Adsorbed layer on the honeycomb lattice, with V₁, V₂, V₃, W₁ and W₂

The infinite honeycomb lattice consists of the integer points (x, y) with x − y not divisible by 3, with metric R² = x² + xy + y². Each site has an occupation n = 0 or 1, and H = Σ V nᵢnⱼ + Σ W nᵢnⱼnₖ, counting each pair once, with couplings labelled by symmetry class. The particles model adatoms on the threefold hollows of a close-packed layer, ignoring any lower symmetry of the substrate. W₁ acts on every image of the triangle (1,0), (2,0), (0,1) (3 per site). W₂ acts on every image of the right triangle (−1,0), (1,0), (0,1) (6 per site).

class | R² | example | pairs per site
1 | 1 | (1,0) to (0,1) | 3/2
2 | 3 | (2,0) to (0,1) | 3
3 | 4 | (−1,0) to (1,0) | 3/2

Bound the least energy per site E₀ at each coverage θ from 0 to 1, for (V₁, V₂, V₃, W₁, W₂) = (12, 11, −5, −4, 1), (−3, 1, 2, 2, 1), (20, 5, 7, 3, 5), (−6, 2, 2, 1, 1) and (3, 1, 1, 1, −1).

With spatial averages θ = ⟨n⟩, P = ⟨nᵢnⱼ⟩ and T = ⟨nᵢnⱼnₖ⟩, the energy per site is E = (3/2)V₁P₁ + 3V₂P₂ + (3/2)V₃P₃ + 3W₁T₁ + 6W₂T₂. An inequality that holds in every state of a small cluster can be averaged over all the cluster's symmetry images. That makes it a linear constraint on these moments in any configuration, periodic or not. Below, a, b, c, … are the values on a cluster's sites, in order, and brackets give the classes of their pairs. Coexisting domains of two structures attain the chord between their points (θ, E). Kanamori's method proves a chord to be E₀ by writing E minus the chord as a sum of nonnegative terms.

For (12, 11, −5, −4, 1), E = 18P₁ + 33P₂ − (15/2)P₃ − 12T₁ + 6T₂. A search of periodic cells suggests these structures, with moments (θ, P₁, P₂, P₃, T₁, T₂):
I: the empty lattice; (0, 0, 0, 0, 0, 0); E = 0
II: particles only at (0,1), (2,1), with periods (2,2), (−2,4) (8-site 2×2 cell); (1/4, 0, 0, 1/4, 0, 0); E = −15/8
III: particles only where x + y ≡ 0 mod 2 (4-site cell); (1/2, 1/6, 1/6, 1/2, 0, 1/6); E = 23/4
IV: vacancies only where x ≡ 0 mod 3 (6-site √3×√3 cell); (2/3, 4/9, 1/3, 4/9, 2/9, 2/9); E = 43/3
V: vacancies only at (0,1), (2,1), with periods (2,2), (−2,4) (8-site 2×2 cell); (3/4, 1/2, 1/2, 3/4, 1/4, 1/2); E = 159/8
VI: the full lattice; (1, 1, 1, 1, 1, 1); E = 75/2

On the pair a (−1,0), b (1,0) [in class 3], L₁ = ⟨b(1−a)⟩ = θ − P₃ ≥ 0.
On the triangle a (1,0), b (2,0), c (0,1) [ab, ac in class 1; abc in T₁], ⟨ab(1−c) + ac(1−b)⟩ = 2P₁ − 2T₁, so L₂ = P₁ − T₁ ≥ 0.
Chord I–II is exact, as E + (15/2)θ = (15/2)L₁ + 12L₂ + 6P₁ + 33P₂ + 6T₂ ≥ 0.
On (−1,0), (1,0), (0,1) [ac in class 2; abc in T₂], L₃ = ⟨ac(1−b)⟩ = P₂ − T₂ ≥ 0.
On a (1,0), b (2,0), c (0,1), d (1,2) [ab, ac in class 1; ad in 3; abc in T₁; abd, acd in T₂], L₄ = ⟨abcd + a(1−b)(1−c)(1−d)⟩ = θ − 2P₁ − P₃ + T₁ + 2T₂ ≥ 0.
On the centred triangle a (1,−1), b (1,0), c (2,0), d (0,1) [ab, bc, bd in 1; ac, ad, cd in 2; abc, abd, bcd in T₁], L₅ = ⟨acd(1−b) + (1−a)(1−b)(1−c)(1−d)⟩ = 1 − 4θ + 3P₁ + 3P₂ − 3T₁ ≥ 0.
Chord II–III is exact, as E − ((61/2)θ − 19/2) = (9/4)L₁ + (9/2)L₃ + (21/4)L₄ + (19/2)L₅ + (45/4)T₁ ≥ 0.
On (−1,0), (1,0), (0,1) [bc in 1; ab in 3; abc in T₂], L₆ = ⟨b(1−a)(1−c)⟩ = θ − P₁ − P₃ + T₂ ≥ 0.
On the centred triangle a (1,−1), b (1,0), c (2,0), d (0,1) [ab, bc, bd in 1; ac, ad, cd in 2], the integer N = a+b+c+d has ⟨N⟩ = 4θ and ⟨N²⟩ = 4θ + 6P₁ + 6P₂, so (N−2)(N−3) ≥ 0 gives L₇ = 3 − 8θ + 3P₁ + 3P₂ ≥ 0.
On a (1,0), b (2,0), c (0,1), d (1,2) [ab, ac in 1; bc, bd, cd in 2; ad in 3; abc in T₁; abd, acd in T₂], L₈ = ⟨bcd(1−a) + (1−a)(1−b)(1−c)(1−d)⟩ = 1 − 4θ + 2P₁ + 3P₂ + P₃ − T₁ − 2T₂ ≥ 0.
Chord III–IV is exact, as E − ((103/2)θ − 20) = (3/2)L₄ + (7/2)L₅ + 9L₆ + (9/2)L₇ + 3L₈ ≥ 0.
On (2,0), (0,1) [in class 2], L₉ = ⟨(1−a)(1−b)⟩ = 1 − 2θ + P₂ ≥ 0.
On (1,0), (2,0), (0,1) [ab, ac in 1; bc in 2; abc in T₁], L₁₀ = ⟨(1−a)(1−b)(1−c)⟩ = 1 − 3θ + 2P₁ + P₂ − T₁ ≥ 0.
Chord IV–V is exact, as E − ((133/2)θ − 30) = 9L₆ + L₇ + (3/2)L₈ + 15L₉ + (21/2)L₁₀ ≥ 0.
Chord V–VI is exact, as E − ((141/2)θ − 33) = (3/2)L₁ + 6L₆ + 21L₉ + 12L₁₀ ≥ 0.

So at chemical potential μ the ground state has θ = 1/4 for −15/2 < μ < 61/2, θ = 1/2 for 61/2 < μ < 103/2, θ = 2/3 for 103/2 < μ < 133/2 and θ = 3/4 for 133/2 < μ < 141/2. A linear program at fixed θ also bounds E₀, starting from the range that the one-site moment leaves each term alone (Fréchet's inequalities). The table gives its bound at the θ of II, III, IV and V as larger clusters are admitted, and the worst gap there, relative to the 9/2 by which II beats a random arrangement with the same θ, which has E = 21/8.

θ | 1/4 | 1/2 | 2/3 | 3/4 | gap
each term alone (Fréchet) | −39/8 | −39/4 | 4 | 99/8 | 344%
plus L on ≤ 3 sites | −15/8 | 21/8 | 14 | 159/8 | 69%
plus L on ≤ 4 sites | −15/8 | 23/4 | 43/3 | 159/8 | 0

For (−3, 1, 2, 2, 1), E = −(9/2)P₁ + 3P₂ + 3P₃ + 6T₁ + 6T₂. The candidates are:
I: θ = 0, E = 0
VII: particles only at (1,0), (0,1), with periods (2,2), (−2,4) (8-site 2×2 cell); (1/4, 1/12, 0, 0, 0, 0); E = −3/8
VIII: particles only at (−1,0), (0,1), (0,2), (1,3), with periods (3,−3), (3,3) (12-site cell); (1/3, 1/9, 1/18, 0, 0, 0); E = −1/3
IX: particles only where x − y ≡ 1, 2 mod 6 (4-site cell); (1/2, 1/3, 1/6, 0, 1/6, 0); E = 0
X: vacancies only at (−1,0), (0,1), (0,2), (1,3), with periods (3,−3), (3,3) (12-site cell); (2/3, 4/9, 7/18, 1/3, 5/18, 1/6); E = 17/6
XI: vacancies only at (0,1), (0,2), with periods (2,2), (−2,4) (8-site 2×2 cell); (3/4, 7/12, 1/2, 1/2, 5/12, 1/3); E = 39/8
XII: vacancies only at (0,1), with periods (3,0), (0,3) (6-site √3×√3 cell); (5/6, 2/3, 2/3, 2/3, 1/2, 1/2); E = 7
VI: θ = 1, E = 27/2

On the centred triangle a (1,−1), b (1,0), c (2,0), d (0,1) [ab, bc, bd in class 1; abc, abd, bcd in T₁], L₁₁ = ⟨abcd + b(1−a)(1−c)(1−d)⟩ = θ − 3P₁ + 3T₁ ≥ 0.
Chord I–VII is exact, as E + (3/2)θ = (3/2)L₁₁ + 3P₂ + 3P₃ + (3/2)T₁ + 6T₂ ≥ 0.
On the regular hexagon a (1,0), b (2,0), c (0,1), d (2,1), e (0,2), f (1,2), add these lines, whose means follow the arrows:
  −3(a + b + c + d + e + f) → −18θ
  3(ab + ac + bd + ce + df + ef) → 18P₁
  3(ad + ae + bc + bf + cf + de) → 18P₂
  3(af + be + cd) → 9P₃
  −3(abc + abd + ace + bdf + cef + def) → −18T₁
  −(abe + abf + acd + acf + adf + aef + bcd + bce + bde + bef + cde + cdf) → −12T₂
Over 2⁶ states the least sum is −3, so L₁₂ = 1 − 6θ + 6P₁ + 6P₂ + 3P₃ − 6T₁ − 4T₂ ≥ 0.
Chord VII–VIII is exact, as E − ((1/2)θ − 1/2) = (5/2)L₁₁ + (1/2)L₁₂ + (3/2)P₃ + (3/2)T₁ + 8T₂ ≥ 0.
On the rectangle a (0,−1), b (−1,0), c (1,0), d (0,1) [ab, cd in 1; ac, bd in 2; ad, bc in 3], N = a+b+c+d has ⟨N⟩ = 4θ and ⟨N²⟩ = 4θ + 4P₁ + 4P₂ + 4P₃, so (N−1)(N−2) ≥ 0 gives L₁₃ = 1 − 4θ + 2P₁ + 2P₂ + 2P₃ ≥ 0.
Chord VIII–IX is exact, as E − (2θ − 1) = (5/2)L₁₁ + (1/4)L₁₂ + (3/4)L₁₃ + (3/4)P₃ + 7T₂ ≥ 0.
On (−1,0), (1,0), (0,1) [bc in 1; ac in 2; abc in T₂], L₁₄ = ⟨c(1−a)(1−b)⟩ = θ − P₁ − P₂ + T₂ ≥ 0.
On (−1,0), (1,0), (0,1) [bc in 1; ac in 2; ab in 3; abc in T₂], L₁₅ = ⟨(1−a)(1−b)(1−c)⟩ = 1 − 3θ + P₁ + P₂ + P₃ − T₂ ≥ 0.
On the regular hexagon a (1,0), b (2,0), c (0,1), d (2,1), e (0,2), f (1,2) [ab, ac, bd, ce, df, ef in 1; ad, ae, bc, bf, cf, de in 2; af, be, cd in 3], N = a+b+c+d+e+f has ⟨N⟩ = 6θ and ⟨N²⟩ = 6θ + 12P₁ + 12P₂ + 6P₃, so (N−3)(N−4) ≥ 0 gives L₁₆ = 2 − 6θ + 2P₁ + 2P₂ + P₃ ≥ 0.
On the sites of L₁₂, add:
  3(a + b + c + d + e + f) → 18θ
  −5(ab + ac + bd + ce + df + ef) → −30P₁
  −2(ad + ae + bc + bf + cf + de) → −12P₂
  −(af + be + cd) → −3P₃
  3(abc + abd + ace + bdf + cef + def) → 18T₁
  abe + abf + acd + acf + adf + aef + bcd + bce + bde + bef + cde + cdf → 12T₂
Over 2⁶ states the least sum is 0, so L₁₇ = 6θ − 10P₁ − 4P₂ − P₃ + 6T₁ + 4T₂ ≥ 0.
Chord IX–X is exact, as E − (17θ − 17/2) = (1/2)L₅ + (3/2)L₁₄ + (1/2)L₁₅ + (15/4)L₁₆ + (5/4)L₁₇ ≥ 0.
Chord X–XI is exact, as E − ((49/2)θ − 27/2) = (1/2)L₅ + (15/2)L₁₀ + (3/2)L₁₄ + (11/2)L₁₅ + (5/2)L₁₇ ≥ 0.
Chord XI–XII is exact, as E − ((51/2)θ − 57/4) = (3/2)L₉ + (15/2)L₁₀ + (9/4)L₁₄ + (21/4)L₁₅ + (9/4)L₁₇ ≥ 0.
On the sites of L₁₀, ⟨b(1−a)(1−c) + c(1−a)(1−b)⟩ = 2θ − 2P₁ − 2P₂ + 2T₁, so L₁₈ = θ − P₁ − P₂ + T₁ ≥ 0.
Chord XII–VI is exact, as E − (39θ − 51/2) = 15L₉ + (15/2)L₁₀ + 9L₁₄ + 3L₁₅ + (27/2)L₁₈ ≥ 0.
So θ = 1/4 for −3/2 < μ < 1/2, θ = 1/3 for 1/2 < μ < 2, θ = 1/2 for 2 < μ < 17, θ = 2/3 for 17 < μ < 49/2, θ = 3/4 for 49/2 < μ < 51/2 and θ = 5/6 for 51/2 < μ < 39.

For (20, 5, 7, 3, 5), E = 30P₁ + 15P₂ + (21/2)P₃ + 9T₁ + 30T₂. The candidates are:
I: θ = 0, E = 0
XIII: particles only at (1,0), with periods (3,0), (0,3) (6-site √3×√3 cell); (1/6, 0, 0, 0, 0, 0); E = 0
XIV: particles only at (2,0), (0,1), with periods (3,0), (0,3) (6-site √3×√3 cell); (1/3, 0, 1/6, 0, 0, 0); E = 5/2
XV: particles only where x − y ≡ 1 mod 3 (2-site cell); (1/2, 0, 1/2, 0, 0, 0); E = 15/2
XVI: vacancies only at (1,0), (0,2), with periods (3,0), (0,3) (6-site √3×√3 cell); (2/3, 1/3, 1/2, 1/3, 1/6, 1/6); E = 55/2
XII: θ = 5/6, E = 113/2
VI: θ = 1, E = 189/2

Chord I–XIII is exact, as E = 30P₁ + 15P₂ + (21/2)P₃ + 9T₁ + 30T₂ ≥ 0.
Chord XIII–XIV is exact, as E − (15θ − 5/2) = (5/2)L₁₂ + 15P₁ + 3P₃ + 24T₁ + 40T₂ ≥ 0.
On a (1,0), b (2,0), c (0,1), d (0,2) [ab, ac, cd in 1; ad, bc in 2; bd in 3], N = a+b+c+d has ⟨N⟩ = 4θ and ⟨N²⟩ = 4θ + 6P₁ + 4P₂ + 2P₃, so (N−1)(N−2) ≥ 0 gives L₁₉ = 1 − 4θ + 3P₁ + 2P₂ + P₃ ≥ 0.
Chord XIV–XV is exact, as E − (30θ − 15/2) = 3L₁₃ + (9/2)L₁₉ + (21/2)P₁ + 9T₁ + 30T₂ ≥ 0.
On a (1,0), b (2,0), c (0,1), d (0,2) [ab, ac, cd in 1; ad, bc in 2; abc, acd in T₁; abd, bcd in T₂], ⟨2abcd + a(1−b)(1−c)(1−d) + c(1−a)(1−b)(1−d)⟩ = 2θ − 4P₁ − 2P₂ + 4T₁ + 2T₂, so L₂₀ = θ − 2P₁ − P₂ + 2T₁ + T₂ ≥ 0.
Chord XV–XVI is exact, as E − (120θ − 105/2) = (63/2)L₁₀ + (27/2)L₁₄ + (21/2)L₁₆ + (15/2)L₁₈ + (33/2)L₂₀ ≥ 0.
Chord XVI–XII is exact, as E − (174θ − 177/2) = 69L₁₀ + (27/2)L₁₄ + (39/2)L₁₅ + 9L₁₇ + 24L₁₈ ≥ 0.
Chord XII–VI is exact, as E − (228θ − 267/2) = 54L₉ + 69L₁₀ + (81/2)L₁₄ + (21/2)L₁₅ + 78L₁₈ ≥ 0.
So θ = 1/6 for 0 < μ < 15, θ = 1/3 for 15 < μ < 30, θ = 1/2 for 30 < μ < 120, θ = 2/3 for 120 < μ < 174 and θ = 5/6 for 174 < μ < 228.

For (−6, 2, 2, 1, 1), E = −9P₁ + 6P₂ + 3P₃ + 3T₁ + 6T₂. The candidates are:
I: θ = 0, E = 0
IX: θ = 1/2, E = −3/2
XI: θ = 3/4, E = 5/2
XII: θ = 5/6, E = 9/2
VI: θ = 1, E = 9

On (1,0), (2,0), (0,1) [bc in class 2; abc in T₁], L₂₁ = ⟨bc(1−a)⟩ = P₂ − T₁ ≥ 0.
Chord I–IX is exact, as E + 3θ = 3L₁₁ + 6L₂₁ + 3P₃ + 6T₂ ≥ 0.
Chord IX–XI is exact, as E − (16θ − 19/2) = 4L₅ + (3/2)L₁₄ + (11/2)L₁₅ + (5/2)L₁₇ ≥ 0.
Chord XI–XII is exact, as E − (24θ − 31/2) = 12L₉ + (15/2)L₁₄ + (7/2)L₁₅ + (1/2)L₁₇ ≥ 0.
Chord XII–VI is exact, as E − (27θ − 18) = 15L₉ + 9L₁₄ + 3L₁₅ + 3L₁₈ ≥ 0.
So θ = 1/2 for −3 < μ < 16, θ = 3/4 for 16 < μ < 24 and θ = 5/6 for 24 < μ < 27.

For (3, 1, 1, 1, −1), E = (9/2)P₁ + 3P₂ + (3/2)P₃ + 3T₁ − 6T₂. The candidates are:
I: θ = 0, E = 0
XIII: θ = 1/6, E = 0
III: θ = 1/2, E = 1
XVII: vacancies only at (0,−1), (5,0), (0,1), (2,1), (1,3), (1,5), with periods (3,3), (−3,6) (18-site 3×3 cell); (2/3, 1/3, 4/9, 5/9, 1/9, 1/3); E = 2
V: θ = 3/4, E = 21/8
VI: θ = 1, E = 6

On (−1,0), (1,0), (0,1) [bc in class 1; abc in T₂], L₂₂ = ⟨bc(1−a)⟩ = P₁ − T₂ ≥ 0.
Chord I–XIII is exact, as E = 3L₃ + 3L₂₂ + (3/2)P₁ + (3/2)P₃ + 3T₁ ≥ 0.
On the sites of L₁₂, add:
  −12(a + b + c + d + e + f) → −72θ
  12(ab + ac + bd + ce + df + ef) → 72P₁
  12(ad + ae + bc + bf + cf + de) → 72P₂
  12(af + be + cd) → 36P₃
  −2(abc + abd + ace + bdf + cef + def) → −12T₁
  −9(abe + abf + acd + acf + adf + aef + bcd + bce + bde + bef + cde + cdf) → −108T₂
Over 2⁶ states the least sum is −12, so L₂₃ = 1 − 6θ + 6P₁ + 6P₂ + 3P₃ − T₁ − 9T₂ ≥ 0.
Chord XIII–III is exact, as E − (3θ − 1/2) = (3/2)L₂₂ + (1/2)L₂₃ + (7/2)T₁ ≥ 0.
On a (1,0), b (2,0), c (0,1), d (0,2) [ab, ac, cd in 1; ad, bc in 2; bd in 3; abc, acd in T₁; abd, bcd in T₂], ⟨abc(1−d) + acd(1−b) + 2(1−a)(1−b)(1−c)(1−d)⟩ = 2 − 8θ + 6P₁ + 4P₂ + 2P₃ − 2T₁ − 4T₂, so L₂₄ = 1 − 4θ + 3P₁ + 2P₂ + P₃ − T₁ − 2T₂ ≥ 0.
On a (2,−2), b (0,−1), c (1,−1), d (3,−1), e (1,0), f (2,0), g (−1,1), k (0,1), l (2,1), m (0,2), add:
  4(c + f + k) → 12θ
  −4(ce + ef + ek) → −12P₁
  −2(cf + ck + fk) → −6P₂
  6(abc + dfl + gkm) + 3(ace + bce + def + efl + egk + ekm) + 2(cef + cek + efk) → 42T₁
  −3(acd + adf + bcg + bgk + flm + klm) → −18T₂
Over 2¹⁰ states the least sum is 0, so L₂₅ = 2θ − 2P₁ − P₂ + 7T₁ − 3T₂ ≥ 0.
Chord III–XVII is exact, as E − (6θ − 2) = (1/6)L₇ + (1/3)L₁₁ + (3/2)L₂₂ + (3/2)L₂₄ + (1/2)L₂₅ ≥ 0.
Chord XVII–V is exact, as E − ((15/2)θ − 3) = (1/2)L₇ + L₁₁ + (3/2)L₁₅ + (9/2)L₂₂ ≥ 0.
Chord V–VI is exact, as E − ((27/2)θ − 15/2) = (9/2)L₁ + (3/2)L₁₀ + 6L₁₅ + (9/2)L₁₈ ≥ 0.
So θ = 1/6 for 0 < μ < 3, θ = 1/2 for 3 < μ < 6, θ = 2/3 for 6 < μ < 15/2 and θ = 3/4 for 15/2 < μ < 27/2.

The searches whose results were kept took 1 s.